Cutting a C₂₀H₁₄ dianion with four hexagons into fragments: lower bounds in the Hubbard model

The neutral parent is C₂₀H₁₄, with the SMILES C=C1C=CC2=C3C(=CC=C4C=CC(=C)C=C43)C=CC2=C1. Its 20 carbons, numbered in that order, have one π orbital each, and the 23 bonds are 1–2–…–14, 15–16, 17–18–19–20, 2–20, 5–19, 6–16, 7–17, 10–16 and 13–15. The Hamiltonian is H = −Σ tᵢⱼhᵢⱼ + U Σ nᵢ↑nᵢ↓, where hᵢⱼ = Σσ (c†ᵢσ cⱼσ + h.c.) hops along a bond. The hopping tᵢⱼ is 1.1 on 1–2, 3–4, 5–6, 7–8, 9–10, 11–12, 13–14, 15–16, 17–18 and 19–20, and 0.9 on the other bonds, with U = 4.

We bound E₀, the lowest energy of this finite lattice model with 22 π electrons, using interacting pieces of at most six atoms.

Bounds are rounded outwards (lower ones down, upper ones up, after a tiny safety margin that can shift even round values). Gaps and percentages come from the printed numbers.

From above, the best determinant found, which breaks spin symmetry with |n↑ − n↓| up to 0.76, gives −4.101 and a matrix-product state of bond dimension 300 gives E₀ ≤ −7.289, with a hopping energy of −22.3. For a lower bound, put xᵢ = nᵢ − 1 and qᵢ = xᵢ²/2. Since Σxᵢ = 2, the on-site terms equal 4Σqᵢ + 4, and any multiple μ(Σxᵢ − 2) can be subtracted. If H is cut into pieces, E₀ is at least the sum of their lowest eigenvalues, each taken over all electron numbers N and spins S (Anderson's bound).

Start with the bonds. Each term is shared equally among those of the 23 pieces that contain it. Here μ = 2.4, which leaves a constant of 8.8. Like pieces share a row.

piece | how many | N, S | energy ≥
−1.1h₁₂ + 4q₁ + (4/3)q₂ − 2.4x₁ − 0.8x₂ | 2 | 2, 0 | −1.406
−0.9h₂₃ + (4/3)q₂ + 2q₃ − 0.8x₂ − 1.2x₃ | 8 | 2, 0 | −1.167
−1.1h₃₄ + 2(q₃ + q₄) − 1.2(x₃ + x₄) | 3 | 2, 0 | −1.417
−1.1h₅₆ + (4/3)(q₅ + q₆) − 0.8(x₅ + x₆) | 1 | 2, 0 | −1.633
−0.9h₅,₁₉ + (4/3)(q₅ + q₁₉) − 0.8(x₅ + x₁₉) | 4 | 2, 0 | −1.253
−1.1h₇₈ + (4/3)q₇ + 2q₈ − 0.8x₇ − 1.2x₈ | 4 | 2, 0 | −1.536
−0.9h₈₉ + 2(q₈ + q₉) − 1.2(x₈ + x₉) | 1 | 3, 1/2 | −1.101

So E₀ ≥ 8.8 − 2×1.406 − 8×1.167 − 3×1.417 − 1.633 − 4×1.253 − 4×1.536 − 1.101 = −21.489. The pieces' ground states disagree: ⟨q₈⟩ is 0.165 in {7, 8} but 0.250 in {8, 9} (the trial state has 0.139). Moving a little of a term to the piece where it contributes the higher energy raises the sum.

The next table tunes the shares, then adds a free-electron piece that spans the whole graph (its minimum is −Σ|one-electron levels|), and then lets overlapping pieces trade terms Sᵢ·Sⱼ, xᵢxⱼ and longer hops that cancel in the sum. Each entry has its own tuned μ. A piece that lies inside a larger one is dropped. A linking piece is a bond that those rings miss, with its neighbours if that makes at most six.

pieces | how many | atoms in each | equal | tuned | free piece | trades | gap/hopping energy | seconds
bonds | 23 | 2 | −21.43 | −21.08 | −14.57 | −14.57 | 33% | 5.0
stars (an atom and its neighbours) | 18 | 3–4 | −11.63 | −10.06 | −10.06 | −9.87 | 12% | 7.8
connected triples | 34 | 3 | −13.97 | −12.66 | −11.88 | −11.29 | 18% | 12
hexagons with linking pieces | 6 | 4–6 | −10.97 | −10.31 | −9.98 | −9.78 | 11% | 18
connected sets of four | 56 | 4 | −13.20 | −9.70 | −9.70 | −9.37 | 9.3% | 150
bonds with all their neighbours | 21 | 4–6 | −11.18 | −9.12 | −9.12 | −8.70 | 6.3% | 110

For the bonds with all their neighbours, the three steps remove 53%, 0% and 11% of the equal shares' gap. The connected sets of four end above the hexagons with linking pieces, although the latter have up to six atoms.

Here is a whole certificate on the hexagons with linking pieces, with the shares from the column “free piece” rounded. Here μ = 1.3, which leaves a constant of 6.6. A piece's slack is its mean in the trial state less its bound.

piece | copies | N, S | energy ≥ | slack
−1.1h₁₂ − 0.5h₂₃ − 0.4h₂,₂₀ + 4q₁ + 3.1q₂ + 0.4q₃ + 0.3q₂₀ − 1.3x₁ − x₂ − 0.1x₃ | 1 | 5, 1/2 | −1.419 | 0.129
−0.4(h₂₃ + h₅,₁₉) − 0.5h₂,₂₀ − 1.1h₃₄ − 0.7h₄₅ − h₁₉,₂₀ + 0.9q₂ + 3.6q₃ + 4q₄ + 2.2q₅ + 2.3q₁₉ + 3.7q₂₀ − 0.3x₂ − 1.2x₃ − 1.3(x₄ + x₂₀) − 0.4x₅ − 0.7x₁₉ | 1 | 7, 1/2 | −2.792 | 0.438
−0.6h₅₆ − 0.3h₅,₁₉ − 0.4h₆₇ − 0.8(h₇,₁₇ + h₁₈,₁₉) − 1.1h₁₇,₁₈ + 1.8(q₅ + q₇) + 2.4q₆ + 4(q₁₇ + q₁₈) + 1.7q₁₉ − 0.8(x₅ + x₆) − 0.4x₇ − 1.3(x₁₇ + x₁₈) − 0.6x₁₉ | 1 | 7, 1/2 | −2.669 | 0.566
−0.3(h₆₇ + h₁₀,₁₆) − 0.4h₆,₁₆ − (h₇₈ + h₉,₁₀) − 0.9h₈₉ + 1.6q₆ + 2.2q₇ + 4(q₈ + q₉) + 2.1q₁₀ + 1.3q₁₆ − 0.4x₆ − 0.9x₇ − 1.3(x₈ + x₉) − x₁₀ − 0.5x₁₆ | 1 | 7, 1/2 | −2.731 | 0.505
−0.8(h₁₀,₁₁ + h₁₅,₁₆) − 0.4(h₁₀,₁₆ + h₁₂,₁₃ + h₁₃,₁₅) − 1.1h₁₁,₁₂ + 1.9q₁₀ + 4q₁₁ + 3.5q₁₂ + 0.9q₁₃ + 3.6q₁₅ + 2.7q₁₆ − 0.3(x₁₀ + x₁₃) − 1.3x₁₁ − 1.2(x₁₂ + x₁₅) − 0.7x₁₆ | 1 | 7, 1/2 | −2.522 | 0.427
−0.5(h₁₂,₁₃ + h₁₃,₁₅) − 1.1h₁₃,₁₄ + 0.5q₁₂ + 3.1q₁₃ + 4q₁₄ + 0.4q₁₅ − 0.1(x₁₂ + x₁₅) − x₁₃ − 1.3x₁₄ | 1 | 5, 1/2 | −1.477 | 0.128
−0.2(h₄₅ + h₅,₁₉ + h₆₇ + h₁₀,₁₆) − 0.5(h₅₆ + h₆,₁₆) − 0.1(h₇₈ + h₇,₁₇ + h₉,₁₀ + h₁₀,₁₁ + h₁₈,₁₉ + h₁₉,₂₀) − 0.3h₁₅,₁₆ − 0.1(x₅ + x₆ + x₁₆) | 1 | free | −3.090 | 0.618

So E₀ ≥ 6.6 − 1.419 − 2.792 − 2.669 − 2.731 − 2.522 − 1.477 − 3.090 = −10.100. The slacks add up to 2.811, which is this certificate's gap, and 22% of that lies in the free piece. The best entry in the table of all the cuts gives −8.70 ≤ E₀ ≤ −7.289.